Rotating before bounding: a Kitaev–Γ model on a triangle

Each site has a spin ½ with Pauli matrices X, Y, Z, and a string is a product of these. Enclose the lowest eigenvalue E₀ of
  (a) H = 2Y₁Y₂ − 3X₁X₃ − 3Z₂Z₃ + 2X₁Z₂ + 2Z₁X₂ + 2Y₁Z₃ + 2Z₁Y₃ + 2X₂Y₃ + 2Y₂X₃
  (b) H = −2X₁X₂ − 2Y₁Y₃ − 2Z₂Z₃ + Y₁Z₂ + Z₁Y₂ + X₁Z₃ + Z₁X₃ + X₂Y₃ + Y₂X₃

Bounds, including intermediate ones, are rounded outwards (lower ones down, upper ones up). Percentages come from the rounded numbers as printed.

(a) A sum Σ aP of mutually anticommuting strings squares to Σ a², so it is at least −√(Σ a²). Splitting the terms into such groups,
  2X₁Z₂ + 2Y₂X₃ + 2Z₁Y₃ ≥ −√(4 + 4 + 4) = −2√3
  2Y₁Y₂ − 3X₁X₃ − 3Z₂Z₃ ≥ −√(4 + 9 + 9) = −√22
  2Y₁Z₃ + 2X₂Y₃ ≥ −√(4 + 4) = −2√2
  2Z₁X₂ ≥ −2
and E₀ ≥ −2 − 2√2 − 2√3 − √22 ≥ −12.9830.

A unitary U = exp(iθG/2) keeps the spectrum but changes this bound, so G and θ can be chosen to improve it. A string P that anticommutes with G becomes U†PU = cP + i·sPG, where c = cos θ and s = sin θ. G = Z₁Z₂X₃ with c = 0.6, s = 0.8 sends
  −3X₁X₃ → −1.8X₁X₃ − 2.4Y₁Z₂, −3Z₂Z₃ → −1.8Z₂Z₃ + 2.4Z₁Y₃, 2X₁Z₂ → 1.2X₁Z₂ + 1.6Y₁X₃, 2Z₁X₂ → 1.2Z₁X₂ + 1.6Y₂X₃, 2Z₁Y₃ → 1.2Z₁Y₃ + 1.6Z₂Z₃, 2Y₂X₃ → 1.2Y₂X₃ − 1.6Z₁X₂
and gives H′ = 2Y₁Y₂ − 1.8X₁X₃ − 2.4Y₁Z₂ − 0.2Z₂Z₃ + 3.6Z₁Y₃ + 1.2X₁Z₂ + 1.6Y₁X₃ − 0.4Z₁X₂ + 2.8Y₂X₃ + 2Y₁Z₃ + 2X₂Y₃.
G = Y₁Y₂Y₃ with c = 0.6, s = −0.8 sends
  −2.4Y₁Z₂ → −1.44Y₁Z₂ + 1.92X₂Y₃, 3.6Z₁Y₃ → 2.16Z₁Y₃ − 2.88X₁Y₂, 1.6Y₁X₃ → 0.96Y₁X₃ + 1.28Y₂Z₃, 2.8Y₂X₃ → 1.68Y₂X₃ + 2.24Y₁Z₃, 2Y₁Z₃ → 1.2Y₁Z₃ − 1.6Y₂X₃, 2X₂Y₃ → 1.2X₂Y₃ + 1.6Y₁Z₂
and gives H″ = 2Y₁Y₂ − 1.8X₁X₃ + 0.16Y₁Z₂ + 3.12X₂Y₃ − 0.2Z₂Z₃ + 2.16Z₁Y₃ − 2.88X₁Y₂ + 1.2X₁Z₂ + 0.96Y₁X₃ + 1.28Y₂Z₃ − 0.4Z₁X₂ + 0.08Y₂X₃ + 3.44Y₁Z₃.
G = Z₁Y₂X₃ with c = 0.6, s = 0.8 sends
  2Y₁Y₂ → 1.2Y₁Y₂ − 1.6X₁X₃, −1.8X₁X₃ → −1.08X₁X₃ − 1.44Y₁Y₂, 2.16Z₁Y₃ → 1.296Z₁Y₃ + 1.728Y₂Z₃, −2.88X₁Y₂ → −1.728X₁Y₂ − 2.304Y₁X₃, 0.96Y₁X₃ → 0.576Y₁X₃ − 0.768X₁Y₂, 1.28Y₂Z₃ → 0.768Y₂Z₃ − 1.024Z₁Y₃, −0.4Z₁X₂ → −0.24Z₁X₂ + 0.32Z₂X₃
and gives H‴ = −0.24Y₁Y₂ − 2.68X₁X₃ + 0.16Y₁Z₂ + 3.12X₂Y₃ − 0.2Z₂Z₃ + 0.272Z₁Y₃ + 2.496Y₂Z₃ − 2.496X₁Y₂ − 1.728Y₁X₃ + 1.2X₁Z₂ − 0.24Z₁X₂ + 0.32Z₂X₃ + 0.08Y₂X₃ + 3.44Y₁Z₃.

Grouping again,
  −0.24Z₁X₂ − 2.68X₁X₃ − 0.2Z₂Z₃ + 2.496Y₂Z₃ ≥ −3.676
  1.2X₁Z₂ − 2.496X₁Y₂ − 1.728Y₁X₃ + 3.44Y₁Z₃ + 3.12X₂Y₃ ≥ −5.677
  0.16Y₁Z₂ + 0.08Y₂X₃ ≥ −0.179
  −0.24Y₁Y₂ + 0.32Z₂X₃ + 0.272Z₁Y₃ ≥ −0.484
so E₀ ≥ −10.016.

For an upper bound, use the original H and take the state (unnormalized, with Z = 1 on ↑):
  6i|↑↑↑⟩ + |↑↑↓⟩ + 2i|↑↓↑⟩ + 7|↑↓↓⟩ + (2 − i)|↓↑↑⟩ + (−1 + 2i)|↓↑↓⟩ + (3 + i)|↓↓↑⟩ + (1 + 3i)|↓↓↓⟩ on sites 1, 2 and 3, with ⟨X₁Z₂⟩ = ⟨Y₁Y₂⟩ = −4/15, ⟨X₁X₃⟩ = 41/60, ⟨Y₁Z₃⟩ = −41/60, ⟨Z₁X₂⟩ = 3/20, ⟨Z₁Y₃⟩ = −31/60, ⟨X₂Y₃⟩ = −1/2, ⟨Y₂X₃⟩ = −2/3, ⟨Z₂Z₃⟩ = 2/3
This gives ⟨H⟩ = 2·(−4/15) − 3·(41/60) − 3·(2/3) + 2·(−4/15) + 2·(3/20) + 2·(−41/60) + 2·(−31/60) + 2·(−1/2) + 2·(−2/3) = −9.55.

Hence −10.016 ≤ E₀ ≤ −9.55, a gap of 4.9% of the trial energy's depth below the spectrum's mean (at 0). Numerically (uncertified) E₀ ≈ −9.6115, so the lower bound has 87% of the slack.

(b) Grouping the terms,
  −2X₁X₂ − 2Z₂Z₃ − 2Y₁Y₃ ≥ −√(4 + 4 + 4) = −2√3
  Y₁Z₂ + Z₁X₃ ≥ −√(1 + 1) = −√2
  Z₁Y₂ + X₁Z₃ + X₂Y₃ ≥ −√(1 + 1 + 1) = −√3
  Y₂X₃ ≥ −1
and E₀ ≥ −1 − √2 − 3√3 ≥ −7.6104.

G = Y₁Z₂X₃ with c = 0.6, s = −0.8 sends
  −2Y₁Y₃ → −1.2Y₁Y₃ + 1.6Z₂Z₃, −2Z₂Z₃ → −1.2Z₂Z₃ − 1.6Y₁Y₃, Z₁X₃ → 0.6Z₁X₃ − 0.8X₁Z₂, Y₂X₃ → 0.6Y₂X₃ + 0.8Y₁X₂
and gives H′ = −2X₁X₂ − 2.8Y₁Y₃ + 0.4Z₂Z₃ + Y₁Z₂ + Z₁Y₂ + X₁Z₃ + 0.6Z₁X₃ − 0.8X₁Z₂ + X₂Y₃ + 0.6Y₂X₃ + 0.8Y₁X₂.
G = X₁Y₂Y₃ with c = 0.96, s = 0.28 sends
  −2X₁X₂ → −1.92X₁X₂ + 0.56Z₂Y₃, −2.8Y₁Y₃ → −2.688Y₁Y₃ − 0.784Z₁Y₂, Z₁Y₂ → 0.96Z₁Y₂ − 0.28Y₁Y₃, X₁Z₃ → 0.96X₁Z₃ + 0.28Y₂X₃, −0.8X₁Z₂ → −0.768X₁Z₂ − 0.224X₂Y₃, X₂Y₃ → 0.96X₂Y₃ − 0.28X₁Z₂, 0.6Y₂X₃ → 0.576Y₂X₃ − 0.168X₁Z₃
and gives H″ = −1.92X₁X₂ + 0.56Z₂Y₃ − 2.968Y₁Y₃ + 0.176Z₁Y₂ + 0.4Z₂Z₃ + Y₁Z₂ + 0.792X₁Z₃ + 0.856Y₂X₃ + 0.6Z₁X₃ − 1.048X₁Z₂ + 0.736X₂Y₃ + 0.8Y₁X₂.
G = Y₁Y₂Y₃ with c = 0.6, s = 0.8 sends
  0.56Z₂Y₃ → 0.336Z₂Y₃ + 0.448Y₁X₂, 0.176Z₁Y₂ → 0.1056Z₁Y₂ + 0.1408X₁Y₃, Y₁Z₂ → 0.6Y₁Z₂ + 0.8X₂Y₃, 0.856Y₂X₃ → 0.5136Y₂X₃ − 0.6848Y₁Z₃, 0.736X₂Y₃ → 0.4416X₂Y₃ − 0.5888Y₁Z₂, 0.8Y₁X₂ → 0.48Y₁X₂ − 0.64Z₂Y₃
and gives H‴ = −1.92X₁X₂ − 0.304Z₂Y₃ + 0.928Y₁X₂ − 2.968Y₁Y₃ + 0.1056Z₁Y₂ + 0.1408X₁Y₃ + 0.4Z₂Z₃ + 0.0112Y₁Z₂ + 1.2416X₂Y₃ + 0.792X₁Z₃ + 0.5136Y₂X₃ − 0.6848Y₁Z₃ + 0.6Z₁X₃ − 1.048X₁Z₂.

Grouping again,
  −1.92X₁X₂ − 1.048X₁Z₂ + 0.5136Y₂X₃ − 0.6848Y₁Z₃ − 2.968Y₁Y₃ ≥ −3.786
  0.928Y₁X₂ + 0.6Z₁X₃ + 0.4Z₂Z₃ ≥ −1.176
  0.0112Y₁Z₂ + 0.1408X₁Y₃ ≥ −0.142
  0.1056Z₁Y₂ + 0.792X₁Z₃ + 1.2416X₂Y₃ − 0.304Z₂Y₃ ≥ −1.508
so E₀ ≥ −6.612.

For an upper bound, use the original H and take the state:
  5|↑↑↑⟩ + (−1 − i)|↑↑↓⟩ + (−1 − i)|↑↓↑⟩ − 3i|↑↓↓⟩ + (−3 − 3i)|↓↑↑⟩ + (−2 − i)|↓↑↓⟩ + (2 − i)|↓↓↑⟩ on sites 1, 2 and 3, with ⟨X₁X₂⟩ = ⟨Y₁Y₃⟩ = ⟨Z₂Z₃⟩ = 19/33, ⟨X₁Z₃⟩ = ⟨Y₁Z₂⟩ = ⟨X₂Y₃⟩ = −19/33, ⟨Z₁Y₂⟩ = ⟨Z₁X₃⟩ = ⟨Y₂X₃⟩ = −1/3
This gives ⟨H⟩ = −2·(19/33) − 2·(19/33) − 2·(19/33) − 19/33 − 1/3 − 19/33 − 1/3 − 19/33 − 1/3 = −68/11 ≤ −6.1818.

Hence −6.612 ≤ E₀ ≤ −6.1818, a gap of 7.0% of the trial energy's depth below the spectrum's mean (at 0). Numerically E₀ ≈ −6.1962, so the lower bound has 97% of the slack.